Closed-form bounds for an acyclic C₁₃H₁₅ radical in the Hubbard model

The molecule is C₁₃H₁₅, with the SMILES [CH2]C(C=C(C=C)C=C)=C(C=C)C=C. Its 13 carbons, numbered in that order, have one π orbital each, and the 12 bonds are 1–2–3–4–5–6, 7–8, 9–10–11, 12–13, 2–9, 4–7 and 9–12. The Hamiltonian is H = −t Σ hᵢⱼ + U Σ nᵢ↑nᵢ↓, where hᵢⱼ = Σσ (c†ᵢσ cⱼσ + h.c.) hops along a bond. Here t = 1 and U = 8, so energies are in units of t.

We bracket E₀, the lowest energy of this finite lattice model with 13 π electrons, from the bond graph and its spectrum. Working figures are rounded, while bounds come from interval arithmetic.

Bounds are rounded outwards (lower ones down, upper ones up), and working figures to the nearest. Gaps and percentages come from the printed bounds, and a percentage after “at least” is rounded down.

The graph is bipartite, with the seven atoms 1, 3, 5, 7, 9, 11 and 13 on one sublattice and six on the other, so by Lieb's theorem the ground state has spin 1/2. Its adjacency matrix A has one zero eigenvalue, and the others are ±x, where y = x² solves y⁶ − 12y⁵ + 52y⁴ − 102y³ + 95y² − 38y + 4 = 0. So x = 2.20051, 1.87268, 1.22191, 1 (twice) and 0.39720. Dropping the repulsion gives E₀ ≥ −2Σx ≥ −15.385.

At half filling the repulsion equals 4Σ(nᵢ − 1)². Give each atom all of its repulsion and half of each hop. Its d neighbours act as one orbital with hopping √d/2, so that star's lowest energy is 2 − √(4 + d). With five of degree 1, five of degree 2 and three of degree 3, E₀ ≥ −5×0.2361 − 5×0.4495 − 3×0.6458 = −5.3654.

Langer and Mattis's bound splits H − 26 by spin, into two copies of Tσ + 2Σsᵢ(nᵢσ − ½), where Tσ is one spin's hopping and sᵢ = 2nᵢ,−σ − 1 = ±1 is conserved. With s the diagonal matrix of those signs, each is at least −½tr√(A² + 4 − 2(As + sA)). Changing sign on one sublattice reverses only the last term, so by concavity it can be dropped:
E₀ ≥ 26 − tr√(A² + 4) ≈ 26 − 2(2.9736 + 2.7399 + 2.3437 + 2×2.2361 + 2.0391) − 2 = −5.1370, and the certified bound is E₀ ≥ −5.137.

For upper bounds, let the two spins fill the negative levels of −A with opposite staggered potentials ±Δ. At Δ = 3.8, with ω = √(x² + Δ²), each eigenvalue ±x contributes −x²/ω to the hopping energy and Δ/ω to the total staggered moment.

x | eigenvalues | ω | x²/ω | Δ/ω
2.20051 | 2 | 4.39116 | 1.10273 | 0.86537
1.87268 | 2 | 4.23638 | 0.82781 | 0.89699
1.22191 | 2 | 3.99162 | 0.37405 | 0.95199
1.00000 | 4 | 3.92938 | 0.25449 | 0.96707
0.39720 | 2 | 3.82070 | 0.04129 | 0.99458
0.00000 | 1 | 3.80000 | 0.00000 | 1.00000

The hopping energy is −5.70972, and the moment per atom is m = 0.945088. Each atom's double occupancy is (1 − mᵢ²)/4, and uneven moments only lower the total, so this spin-density wave's repulsion is at most 26(1 − m²) ≈ 2.77703, and E₀ ≤ −2.932. A self-consistent unrestricted determinant reaches −2.945, with |n↑ − n↓| = 0.97 (1, 6, 8, 11, 13), 0.94 (3, 5, 7, 10, 12) and 0.91 (2, 4, 9) on the atoms in brackets.

A product of singlets puts the two-electron ground state on 2–9, 3–4, 5–6, 7–8, 10–11 and 12–13 (4 − √20 = −0.4721 each), and leaves one electron on atom 1. The other six bonds average to zero, so E₀ ≤ −2.832.

With the unrestricted determinant, −5.137 ≤ E₀ ≤ −2.945, a gap of 74% of that state's binding energy from separate atoms. A matrix-product state of bond dimension 200 reaches −3.984, so at least 47% of that gap is on the upper side. The ground state is also a trial state at any other U′, with energy E₀ + (U′ − 8)D, where D = Σ⟨nᵢ↑nᵢ↓⟩. Langer and Mattis's bound is −8.047 at U′ = 4 and −2.706 at U′ = 17, so (−2.706 + 3.984)/9 ≤ D ≤ (−3.984 + 8.047)/4. The mean double occupancy D/13 therefore lies between 0.010 and 0.079.